Stability against breakup of an exciton on a neutral double donor with hole mass 1 and electron mass 5

Five point charges move in continuous three-dimensional space, with H = Σ pᵢ²/2mᵢ + Σᵢ<ⱼ qᵢqⱼ/rᵢⱼ and ħ = 1. Particles 1 to 5 have charges +2, −1, −1, −1, +1 and masses ∞, 5, 5, 5, 1. E is the bottom of the spectrum. No exclusion principle is imposed, as if identical particles were bosons or all had different internal states. Labels such as 12 name groups of particles. Is there a bound state, and by how much?

All bounds are rounded outwards (lower ones down, upper ones up), with T rounded up. Percentages come from the printed numbers and, except the first trial function's, are rounded down.

By the HVZ theorem the continuum starts at the lowest breakup into two fragments. A trial energy proves binding only against lower bounds on those. A fragment with no attraction counts as 0, and a pair with attraction −g/r and ν = 1/mᵢ + 1/mⱼ has −g²/(2ν). Triples are bounded below by a verified local energy (Barta) or by their pairs, and quadruples by a splitting into triples. Upper bounds come from Gaussians or from their own breakups. Rounded outwards:
12, 13, 14: g = 2, ν = 0.2, energy −10
25, 35, 45: g = 1, ν = 1.2, energy [−0.4167, −0.4166]
123, 124, 134: [−14.5472, −14.5186], at least 45% below its pair 12
125, 135, 145: [−10.0120, −10.0000], not shown to be below its pair 12
235, 245, 345: [−0.4525, −0.4507], at least 8.1% below its pair 25
1234: [−15.8705, −15.2557]
1235, 1245, 1345: [−14.8414, −14.5186]
2345: [−0.6761, −0.4507]

The breakups, up to symmetry, are:
fragments | their charges | energy
1234 + 5 | −1, +1 | [−15.8705, −15.2557]
123 + 45 | 0, 0 | [−14.9639, −14.9352]
1235 + 4 | +1, −1 | [−14.8414, −14.5186]
235 + 14 | −1, +1 | [−10.4525, −10.4507]
125 + 34 | +2, −2 | [−10.0120, −10.0000]
2345 + 1 | −2, +2 | [−0.6761, −0.4507]
234 + 15 | −3, +3 | 0
The lowest is 1234 + 5. If the lowest breakup has oppositely charged fragments, their 1/r tail binds them. So it's enough to get below the breakups whose fragments aren't oppositely charged, which lie at or above −14.9639 (123 + 45). The fragments 1234 + 5 already do, so the system is bound whatever a trial function gives.

A first trial function is exp(−Σ aᵢⱼrᵢⱼ²), with a₁₂ = a₁₃ = a₁₄ = 12, a₂₅ = a₃₅ = a₄₅ = 0.072 and the rest zero. Its kinetic energy is (3/2)Σaν ≈ (3/2)(3 × 12 × 0.2 + 3 × 0.072 × 1.2) ≈ 11.19. Each ⟨1/r⟩ is √(8/(πΩ)), where Ω is the pair's resistance in a network of conductances aᵢⱼ: Ω₁₂ = Ω₁₃ = Ω₁₄ = 0.08300, Ω₁₅ = 4.657, Ω₂₃ = Ω₂₄ = Ω₃₄ = 0.1657, Ω₂₅ = Ω₃₅ = Ω₄₅ = 4.685. The potential energy is −6 × 5.539 + 2 × 0.7395 + 3 × 3.920 − 3 × 0.7373 ≈ −22.21. The total, about −11.02, is 31% short of −15.8705.

Sums of such Gaussians, symmetrized and with every aᵢⱼ locally optimized as a random search adds terms, under a growing cap on their widths, give in ball arithmetic the upper bounds U. Margins are relative, and rounded down.
Gaussians | U | margin below −15.8705 | below −15.2557 (no proof) | seconds
1 | −13.92 | −12.3% | −8.76% | 0.02
4 | −15.45 | −2.65% | 1.27% | 0.1
12 | −15.64 | −1.46% | 2.51% | 0.7
35 | −15.6947 | −1.11% | 2.87% | 2.3
100 | −15.7043 | −1.05% | 2.94% | 8.3
300 | −15.7054 | −1.05% | 2.94% | 49

The system is bound, as argued above. But U doesn't get below −15.8705, so no least binding energy is proved. A separate splitting of H into triples gives E ≥ −17.141, so the binding energy is at most 1.89.

In the last trial state (⟨1/r⟩ is rounded so as to raise the energy, and ⟨r⟩ is uncertified):
pairs | qᵢqⱼ | ⟨1/r⟩ | ⟨r⟩ | ⟨r⟩ of the pair alone
12, 13, 14 | −2 | 6.8723 | 0.256 | 0.150
15 | +2 | 0.84912 | 1.68 | –
23, 24, 34 | +1 | 3.5584 | 0.400 | –
25, 35, 45 | −1 | 0.85015 | 1.70 | 1.80
Its potential energy is thus V ≤ −31.410, and its kinetic energy is found to be T ≤ 25.530/m₂ + 25.530/m₃ + 25.530/m₄ + 0.38758/m₅. For other masses the same state, best dilated, gives E ≤ −V²/(4T). That proves binding if it's below each breakup whose fragments don't have opposite charges, since a 1/r tail binds any that do. For a fragment of three or more, lighter particles keep the lower bound, and ones f times as heavy at worst multiply it by f. For example:
change | T | E ≤ | those breakups ≥ | verdict
m₂ × 0.5 | 20.812 | −11.851 | −14.964 (123 + 45) | undecided
m₂ × 0.9 | 16.273 | −15.156 | −14.964 (123 + 45) | bound
m₂ × 1.1 | 15.242 | −16.182 | −16.419 (123 + 45) | undecided
m₂ × 2 | 13.153 | −18.752 | −29.512 (123 + 45) | undecided
m₅ × 0.5 | 16.094 | −15.325 | −14.775 (123 + 45) | bound
m₅ × 0.9 | 15.749 | −15.661 | −14.929 (123 + 45) | bound
m₅ × 1.1 | 15.671 | −15.739 | −14.999 (123 + 45) | bound
m₅ × 2 | 15.512 | −15.900 | −15.262 (123 + 45) | bound
m₂, m₃ and m₄ × 0.5 | 31.024 | −7.950 | −14.905 (123 + 45) | undecided
m₂, m₃ and m₄ × 0.9 | 17.408 | −14.168 | −14.957 (123 + 45) | undecided
m₂, m₃ and m₄ × 1.1 | 14.314 | −17.231 | −16.425 (123 + 45) | bound
m₂, m₃ and m₄ × 2 | 8.0466 | −30.652 | −29.549 (123 + 45) | bound